Certifying the spin gap of maleimide in the Pariser–Parr–Pople model

The molecule is C₄H₃NO₂, with the SMILES O=C1C=CC(=O)N1. Its seven heavy atoms, numbered in that order, have one π orbital each, and the seven bonds are 1–2–3–4–5–6, 2–7 and 5–7. The Hamiltonian is H = −t Σ hᵢⱼ + Σ εᵢnᵢ + U Σ nᵢ↑nᵢ↓ + Σ Vᵢⱼ(nᵢ − zᵢ)(nⱼ − zⱼ), where hᵢⱼ = Σσ (c†ᵢσ cⱼσ + h.c.) hops along a bond. Here t = 2.4 eV and U = 11.26 eV. The site energy εᵢ is −4 eV on oxygens 1 and 6, −10 eV on nitrogen 7, and 0 elsewhere. The core charge zᵢ is 2 on atom 7, and 1 elsewhere. The geometry is idealized as flat, with bonds of 1.4 Å, regular rings and radial bonds from the rings. The last sum has each pair of atoms once. At r Å apart, Vᵢⱼ is Ohno's form U/√(1 + (Ur/14.4)²) rounded to 0.01 eV, which at the shortest distances gives 7.59 eV at 1.40 Å, 5.54 eV at 2.265 Å and 5.14 eV at 2.49 Å.

For eight π electrons in this finite lattice model, E(S) is the lowest energy with total spin S. Which spin lies lowest, and by how much?

Bounds are rounded outwards (lower ones down, upper ones up). Gaps and percentages come from the rounded numbers.

The Hückel levels are −11.1843, −5.2735, −5.0885, −2.9661, −0.4263, 2.8390 and 4.0998 eV, so eight free electrons close a shell below a gap of 2.5398 eV. Atom by atom, the frontier orbitals are (0.33, −0.14, −0.60, −0.60, −0.14, 0.33, 0.10) at −2.9661 eV and (0.32, −0.48, −0.41, 0.41, 0.48, −0.32, 0) at −0.4263 eV.

S | multiplets | free electrons | E(S) ≤ (numerical eigenvector)
0 | 490 | −49.02 | −32.706
1 | 588 | −46.49 | −30.975
2 | 140 | −38.56 | −26.053
3 | 7 | −29.18 | −20.134

The trial states suggest Δ = E(1) − E(0) ≈ 1.731 eV, but a positive lower bound on Δ needs a lower bound on E(1) above −32.706 eV. We minimize ⟨H⟩ over moments for which ⟨A†B⟩ is a positive semidefinite matrix, and verify the dual solution in interval arithmetic. The sector enters as ⟨A†Z⟩ = 0 for Z = Σnᵢ − 8 and the total Sᶻ − S and S⁺, which annihilate a multiplet's top state. Moments are averaged over the symmetry (1↔6, 2↔5, 3↔4). Rung 0 draws A and B from 1, cᵢσ, nᵢ, nᵢ↑nᵢ↓, cᵢ↑cᵢ↓ and the spins Sᵢ, and each later rung adds a family, all together with adjoints, spin-rotated images and i ↔ j.

rung | added | moments | seconds | E(0) ≥ | E(1) ≥ | Δ ≥ | Δ ≤
0 | – | 89 and 159 | 0.1 | −36.650 | −34.874 | −2.168 | 5.675
1 | nᵢ↓cᵢ↑ on the 7 atoms | 122 and 225 | 0.2 | −34.631 | −33.105 | −0.399 | 3.656
2 | c†c and cc on all 21 pairs (the D, Q and G conditions) | 452 and 1089 | 7.8 | −32.835 | −31.067 | 1.639 | 1.860
3 | Sᶻᵢcⱼ↑ + S⁻ᵢcⱼ↓ on the 7 bonds | 527 and 1239 | 8.1 | −32.828 | −31.067 | 1.639 | 1.853
4 | nᵢcⱼ↑ on the 7 bonds | 659 and 1512 | 11 | −32.812 | −31.065 | 1.641 | 1.837
5 | c†ⱼ↓cᵢ↑cᵢ↓ on the 7 bonds | 839 and 1872 | 14 | −32.800 | −31.062 | 1.644 | 1.825
6 | Sᶻᵢcₖ↑ + S⁻ᵢcₖ↓ on the 9 pairs i, k two bonds apart | 1116 and 2504 | 25 | −32.776 | −31.056 | 1.650 | 1.801

Rung 2 is the first to prove Δ > 0, and the last bracket is 8.7% as wide as the expected gap. For the other spins, rung 0 without the condition on S⁺ gives E(S) ≥ −28.949 eV for all S ≥ 2. So the ground state is a singlet, and these bounds put every other spin at least 1.650 eV higher. Here the sectors are small enough for verified Cholesky factorizations of H − E. With the numerical eigenvectors they give −32.7063 ≤ E(0) ≤ −32.7062 eV and −30.9757 ≤ E(1) ≤ −30.9756 eV, so 1.7305 ≤ Δ ≤ 1.7307 eV. The differences of each rung's two lower bounds, 1.526, 1.768, 1.761, 1.747, 1.738 and 1.720 eV from rung 1 on, are only estimates. At rung 5, a rotation-invariant mixture with only ⟨S²⟩ ≥ 2 has 839 moments and gives E(1) ≥ −31.286 eV, a loss of 0.224 eV. Keeping Sᶻ = 1 but dropping the condition on S⁺ gives −31.065 eV, a loss of 0.003 eV.

Some uncertified moments at rung 6, beside the symmetry-averaged trial states', are:

moment | S = 0, optimum | S = 0, trial | S = 1, optimum | S = 1, trial
⟨Sᶻ₁⟩ | 0.000 | 0.000 | 0.312 | 0.317
⟨Sᶻ₂⟩ | 0.000 | 0.000 | 0.055 | 0.054
⟨Sᶻ₃⟩ | 0.000 | 0.000 | 0.106 | 0.105
⟨Sᶻ₇⟩ | 0.000 | 0.000 | 0.054 | 0.048
⟨h₁₂⟩ | 1.440 | 1.453 | 0.994 | 0.992
⟨h₂₃⟩ | 0.667 | 0.656 | 1.062 | 1.073
⟨h₂₇⟩ | 0.964 | 0.962 | 0.977 | 0.982
⟨h₃₄⟩ | 1.647 | 1.662 | 1.196 | 1.200
electrons per orbital at −5.2735 | 1.891 | 1.898 | 1.878 | 1.878
electrons per orbital at −5.0885 | 1.949 | 1.957 | 1.527 | 1.532
electrons per orbital at −2.9661 | 1.860 | 1.862 | 1.506 | 1.499
electrons per orbital at −0.4263 | 0.199 | 0.184 | 1.052 | 1.056